Order of two Bloch levels at Γ in a simple cubic lattice with space group Pa3̄

A particle in the infinite continuum has H = −∇² + V, with

V = −2 C₁ − 0.3 C₂ + 0.2 C₃
C₁ = cos x cos y cos z
C₂ = cos 2x + cos 2y + cos 2z
C₃ = cos(2x + y) − cos(2x − y) + cyclic

Lengths are in units of a/2π and energies of (2πħ/a)²/2m, for a cube of side a. Reciprocal vectors G = (h, j, l) have integer entries, and |G|² = h² + j² + l².

At Bloch vector k = (0, 0, 0), sector A is even under (x, y, z) → (x, −y + π, z + π) and (x + π, −y + π, −z), and odd under (−x + π, y + π, z). Sector B is even under (x, −y + π, z + π), and odd under (−x + π, y + π, z) and (x + π, y, −z + π). Bound their lowest levels, E_A and E_B, and Δ = E_B − E_A. “+ cyclic” adds the two images, under x → y → z → x, of all the terms before it in its sum.

Bounds are rounded outwards (lower ones down, upper ones up), and each term in a sum's upper bound is rounded up. Percentages and bounds on Δ come from the printed numbers.

Term by term V ≥ −(2×1 + 0.3×3 + 0.2×6) = −4.1, and subdividing the cell proves V ≥ v = −2.91.

Sector A has symmetrized waves of kinetic energy 1, 2, 3, …, of which ten are needed.

function | kinetic energy t | mean square
f₁ = sin y | 1 | 1/2
f₂ = cos y sin z | 2 | 1/4
f₃ = sin 2x | 4 | 1/2
f₄ = cos 2x sin y | 5 | 1/4
f₅ = sin y cos 2z | 5 | 1/4
f₆ = cos x sin 2y cos z | 6 | 1/8
f₇ = sin x sin y sin 2z | 6 | 1/8
f₈ = sin 2x cos 2y | 8 | 1/4
f₉ = sin 3y | 9 | 1/2
f₁₀ = cos 3y sin z | 10 | 1/4

C₁f₁ = (1/2) f₆
C₂f₁ = −(1/2) f₁ + f₄ + f₅ + (1/2) f₉
C₃f₁ = −f₂ − f₃ − 2 f₇ + f₈ + f₁₀
Vf₁ = 0.15 f₁ − 0.2 f₂ − 0.2 f₃ − 0.3 f₄ − 0.3 f₅ − f₆ − 0.4 f₇ + 0.2 f₈ − 0.15 f₉ + 0.2 f₁₀

So f₁ has energy θ = 1 + 0.15 = 1.15, and squared couplings (after normalization) w₂ = 0.2²/2 = 0.02, w₃ = 0.2² = 0.04, w₄ = 0.3²/2 = 0.045, w₅ = 0.3²/2 = 0.045, w₆ = 1²/4 = 0.25, w₇ = 0.4²/4 = 0.04, w₈ = 0.2²/2 = 0.02, w₉ = 0.15² = 0.0225 and w₁₀ = 0.2²/2 = 0.02. W = V − v is nonnegative with mean 3.06 in f₁, so Cauchy–Schwarz gives W ≥ |Wf₁⟩⟨Wf₁|/⟨f₁, Wf₁⟩ (Aronszajn). This rank-one term lifts the lowest level of −∇² + v from −1.91 to at least E, for any E between that and the next level, −0.91, at which Σ w/(t + v − E) ≤ 3.06²/(E + 1.91) − 3.06. At E = −0.92 the left side is 0.02/0.01 + 0.04/2.01 + 0.09/3.01 + 0.29/4.01 + 0.02/6.01 + 0.0225/7.01 + 0.02/8.01 ≤ 2.000 + 0.020 + 0.030 + 0.073 + 0.004 + 0.004 + 0.003 = 2.134 and the right is at least 6.398, so E_A ≥ −0.92. V averages −0.3 in f₆, so f₁ + u f₆ has energy (1.15 − 0.5 u + 1.425 u²)/(1 + 0.25 u²), and u = 0.22 gives E_A ≤ 1.10.

Sector B starts at t = 1, 2, 2, …, of which ten are needed.

function | t | mean square
g₁ = cos x | 1 | 1/2
g₂ = sin x sin y | 2 | 1/4
g₃ = cos y cos z | 2 | 1/4
g₄ = cos x cos 2y | 5 | 1/4
g₅ = cos x cos 2z | 5 | 1/4
g₆ = cos 2x cos y cos z | 6 | 1/8
g₇ = cos x sin 2y sin z | 6 | 1/8
g₈ = sin 2x sin 2z | 8 | 1/4
g₉ = cos 3x | 9 | 1/2
g₁₀ = sin 3x sin y | 10 | 1/4

C₁g₁ = (1/2) g₃ + (1/2) g₆
C₂g₁ = (1/2) g₁ + g₄ + g₅ + (1/2) g₉
C₃g₁ = −g₂ − 2 g₇ − g₈ − g₁₀
Vg₁ = −0.15 g₁ − 0.2 g₂ − g₃ − 0.3 g₄ − 0.3 g₅ − g₆ − 0.4 g₇ − 0.2 g₈ − 0.15 g₉ − 0.2 g₁₀

Here θ = 1 − 0.15 = 0.85, and w₂ = 0.2²/2 = 0.02, w₃ = 1²/2 = 0.5, w₄ = 0.3²/2 = 0.045, w₅ = 0.3²/2 = 0.045, w₆ = 1²/4 = 0.25, w₇ = 0.4²/4 = 0.04, w₈ = 0.2²/2 = 0.02, w₉ = 0.15² = 0.0225 and w₁₀ = 0.2²/2 = 0.02. Now W has mean 2.76, and E = −1.01 lies between −1.91 and −0.91. The sum is 0.52/0.1 + 0.09/3.1 + 0.29/4.1 + 0.02/6.1 + 0.0225/7.1 + 0.02/8.1 ≤ 5.200 + 0.030 + 0.071 + 0.004 + 0.004 + 0.003 = 5.312, against 2.76²/0.9 − 2.76 ≥ 5.704, so E_B ≥ −1.01. V averages −0.3 in g₃, so g₁ + u g₃ has energy (0.85 − u + 0.85 u²)/(1 + 0.5 u²), and u = 0.8 gives E_B ≤ 0.45.

So far −2.11 ≤ Δ ≤ 1.37, which leaves the order open. Now let P project on a sector's n functions of least kinetic energy, listed above or not. Ritz's upper bound ignores the rest. Schur's lower bound keeps the couplings to them, but lowers V to −2.91 among them. Aronszajn's lowers W = V + 2.91 ≥ 0 to WP(PWP)⁻¹PW, and also bounds the second level, which Temple's inequality needs.

sector | n | Ritz (upper) | Schur | Aronszajn | Temple | (upper − best lower)/splitting | time
A | 1 | 1.15 | −0.93 | −0.92 | no bound | 278% | 5 ms
A | 3 | 1.13 | 0.73 | 0.79 | −9.61 | 46% | 4 ms
A | 7 | 1.09 | 0.92 | 0.93 | 0.54 | 21% | 5 ms
A | 16 | 1.0112 | 1.0072 | 1.0073 | 0.9760 | 0.52% | 6 ms
A | 38 | 1.00843 | 1.00826 | 1.00826 | 1.00567 | 0.023% | 9 ms
A | 86 | 1.00828851 | 1.00828825 | 1.00828825 | 1.00827988 | 3.5×10⁻⁵% | 23 ms
B | 1 | 0.85 | −1.19 | −1.01 | no bound | 249% | 4 ms
B | 3 | 0.45 | 0.01 | 0.05 | no bound | 54% | 4 ms
B | 7 | 0.36 | 0.19 | 0.21 | 0.02 | 20% | 5 ms
B | 19 | 0.2651 | 0.2618 | 0.2619 | 0.2456 | 0.43% | 6 ms
B | 43 | 0.262515 | 0.262417 | 0.262419 | 0.261501 | 0.013% | 10 ms
B | 100 | 0.26242866 | 0.26242845 | 0.26242845 | 0.26242494 | 2.8×10⁻⁵% | 29 ms

Hence −0.74586006 ≤ Δ ≤ −0.74585959, and B is lower. Among all the levels at this k (uncertified), E_A is shared by bands 5 to 7 and E_B is shared by bands 2 to 4.

First-order perturbation theory gives Δ = −0.3. Second order gives 1.15 − 0.02/1 − 0.04/3 − 0.09/4 − 0.29/5 − 0.02/7 − 0.0225/8 − 0.02/9 ≈ 1.0283 for A, which is provably too high, by about 2.7% of |Δ|. For B it gives 0.85 − 0.52/1 − 0.09/4 − 0.29/5 − 0.02/7 − 0.0225/8 − 0.02/9 ≈ 0.2416, which is provably too low, by about 2.8% of |Δ|.

Against E_B ≈ 0.2624, at n = 7 the Ritz value, 0.3555, is 0.0931 too high and the Schur bound, 0.1968, is 0.0656 too low. The omitted part of the state has mean kinetic energy 6.6 and mean potential −0.7 (uncertified), where the bound assumes −2.91. Giving every omitted function the least of their kinetic energies, 6, makes the Schur bound 0.1690, which multiplies its error by 1.4. Using the floor −4.1 instead makes the Schur bound 0.1072, which multiplies its error by 2.4.